Temple's inequality for a sum of exponentials

(a) A particle in three dimensions has H = −∇² + V with V = −60e^(−r) + e^(−2r) (ħ²/2m = 1). E₀ is its lowest energy. Enclose E₀ from the mean and variance of H in simple states, with a proved bound on the next level.
(b) As in (a), with V = −60e^(−r) + 2e^(−2r).

Bounds are rounded outwards (lower ones down, upper ones up), ρ is rounded down, and energy variances are rounded up. Gaps and percentages come from the rounded numbers as printed.

(a) The ground state has no node, so work among s states. On u = rψ, with u(0) = 0, H acts as −u″ + Vu. Put z = 1 − e^(−r) ∈ (0, 1), so that z′ = 1 − z and V = −59 + 58z + z².

Let E₁ be the bottom of the rest of the spectrum in this sector. The Hulthén potential V₀ = −13/z has levels eₙ = −(13 + (n + 1)²)²/(2n + 2)² while (n + 1)² < 13, and a continuum from −13. Since
  z(V − V₀ + 4) = 13 − 55z + 58z² + z³ = z(z − 1/2)² + 59(z − 221/472)² + 247/3776 ≥ 0
min–max gives E₁ ≥ −289/16 − 4 = −353/16.

If E₁ ≥ ρ, then (H − E₀)(H − ρ) ≥ 0, so a state of mean energy η < ρ and variance σ² gives Temple's bounds η − σ²/(ρ − η) ≤ E₀ ≤ η. Take ρ = −353/16.

For u = φ = z e^(−2r), (H + 68)u = (5/z + 58z + z²)φ. Averaging over the normalized φ², ⟨zⁿ⁺¹⟩/⟨zⁿ⟩ = (n + 3)/(n + 7), so ⟨1/z²⟩ = 15, ⟨1/z⟩ = 3, ⟨z⟩ = 3/7, ⟨z²⟩ = 3/14, ⟨z³⟩ = 5/42 and ⟨z⁴⟩ = 1/14. Then
  (u, (H + 68)u) = ⟨5/z + 58z + z²⟩ = 15 + 174/7 + 3/14 = 561/14
  ‖(H + 68)u‖² = ⟨25/z² + 580 + 10z + 3364z² + 116z³ + z⁴⟩ = 375 + 580 + 30/7 + 5046/7 + 290/21 + 1/14 = 71149/42
so η = −68 + 561/14 = −391/14 and σ² = 71149/42 − (561/14)² = 51923/588. Thus E₀ ≥ −391/14 − (51923/588)/(−353/16 + 391/14) > −42.99.

For u = (1 + 4z)φ with φ = z e^(−3r), (H + 29)u = (−1/z + 26 − 162z + 233z² + 4z³)φ. Averaging over the normalized φ², ⟨zⁿ⁺¹⟩/⟨zⁿ⟩ = (n + 3)/(n + 9), so ⟨1/z²⟩ = 28, ⟨1/z⟩ = 4, ⟨z⟩ = 1/3, ⟨z²⟩ = 2/15, ⟨z³⟩ = 2/33, ⟨z⁴⟩ = 1/33, ⟨z⁵⟩ = 7/429 and ⟨z⁶⟩ = 4/429. Then
  ‖u‖² = ⟨1 + 8z + 16z²⟩ = 1 + 8/3 + 32/15 = 29/5
  (u, (H + 29)u) = ⟨−1/z + 22 − 58z − 415z² + 936z³ + 16z⁴⟩ = −4 + 22 − 58/3 − 166/3 + 624/11 + 16/33 = 6/11
  ‖(H + 29)u‖² = ⟨1/z² − 52/z + 1000 − 8890z + 38352z² − 75284z³ + 52993z⁴ + 1864z⁵ + 16z⁶⟩ = 28 − 208 + 1000 − 8890/3 + 25568/5 − 13688/3 + 52993/33 + 13048/429 + 64/429 = 31469/715
so η = −29 + (6/11)/(29/5) = −9221/319 and σ² = (31469/715)/(29/5) − (30/319)² < 7.58. Thus E₀ ≥ −9221/319 − 7.58/(−353/16 + 9221/319) > −30.02.

So −30.02 ≤ E₀ ≤ −28.90, a gap of 3.8% of the binding energy. Numerically (uncertified) E₀ ≈ −29.350. On the same scale the lower bounds −42.99 and −30.02 miss it by 46% and 2.3%, and the upper bounds −27.92 and −28.90 by 4.9% and 1.5%. With the numerical E₁ ≈ −14.05 for ρ, the last state would give about −29.416 (uncertified).

(b) Put z = 1 − e^(−r) ∈ (0, 1), so that z′ = 1 − z and V = −58 + 56z + 2z².

The Hulthén potential V₀ = −13/z has levels eₙ = −(13 + (n + 1)²)²/(2n + 2)² while (n + 1)² < 13, and a continuum from −13. Since
  z(V − V₀ + 18/5) = 13 − 272z/5 + 56z² + 2z³ = 2z(z − 2/5)² + (288/5)(z − 19/40)² + 1/250 ≥ 0
min–max gives E₁ ≥ −289/16 − 18/5 = −1733/80.

Take ρ = −65/3.

For u = φ = z e^(−3r/2), (H + 257/4)u = (4/z + 56z + 2z²)φ. Averaging over the normalized φ², ⟨zⁿ⁺¹⟩/⟨zⁿ⟩ = (n + 3)/(n + 6), so ⟨1/z²⟩ = 10, ⟨1/z⟩ = 5/2, ⟨z⟩ = 1/2, ⟨z²⟩ = 2/7, ⟨z³⟩ = 5/28 and ⟨z⁴⟩ = 5/42. Then
  (u, (H + 257/4)u) = ⟨4/z + 56z + 2z²⟩ = 10 + 28 + 4/7 = 270/7
  ‖(H + 257/4)u‖² = ⟨16/z² + 448 + 16z + 3136z² + 224z³ + 4z⁴⟩ = 160 + 448 + 8 + 896 + 40 + 10/21 = 32602/21
so η = −257/4 + 270/7 = −719/28 and σ² = 32602/21 − (270/7)² = 9514/147. Thus E₀ ≥ −719/28 − (9514/147)/(−65/3 + 719/28) = −56361/1348 > −41.82.

For u = (1 + 7z/2)φ with φ = z e^(−3r), (H + 29)u = (18 − 133z + 198z² + 7z³)φ. Averaging over the normalized φ², ⟨zⁿ⁺¹⟩/⟨zⁿ⟩ = (n + 3)/(n + 9), so ⟨z⟩ = 1/3, ⟨z²⟩ = 2/15, ⟨z³⟩ = 2/33, ⟨z⁴⟩ = 1/33, ⟨z⁵⟩ = 7/429 and ⟨z⁶⟩ = 4/429. Then
  ‖u‖² = ⟨1 + 7z + 49z²/4⟩ = 1 + 7/3 + 49/30 = 149/30
  (u, (H + 29)u) = ⟨18 − 70z − 535z²/2 + 700z³ + 49z⁴/2⟩ = 18 − 70/3 − 107/3 + 1400/33 + 49/66 = 13/6
  ‖(H + 29)u‖² = ⟨324 − 4788z + 24817z² − 52416z³ + 37342z⁴ + 2772z⁵ + 49z⁶⟩ = 324 − 1596 + 49634/15 − 34944/11 + 37342/33 + 588/13 + 196/429 = 80372/2145
so η = −29 + (13/6)/(149/30) = −4256/149 and σ² = (80372/2145)/(149/30) − (65/149)² < 7.36. Thus E₀ ≥ −4256/149 − 7.36/(−65/3 + 4256/149) > −29.64.

So −29.64 ≤ E₀ ≤ −28.56, a gap of 3.7% of the binding energy. Numerically (uncertified) E₀ ≈ −28.935. On the same scale the lower bounds −41.82 and −29.64 miss it by 45% and 2.4%, and the upper bounds −25.67 and −28.56 by 11% and 1.3%. With the numerical E₁ ≈ −13.86 for ρ, the last state would give about −29.064 (uncertified).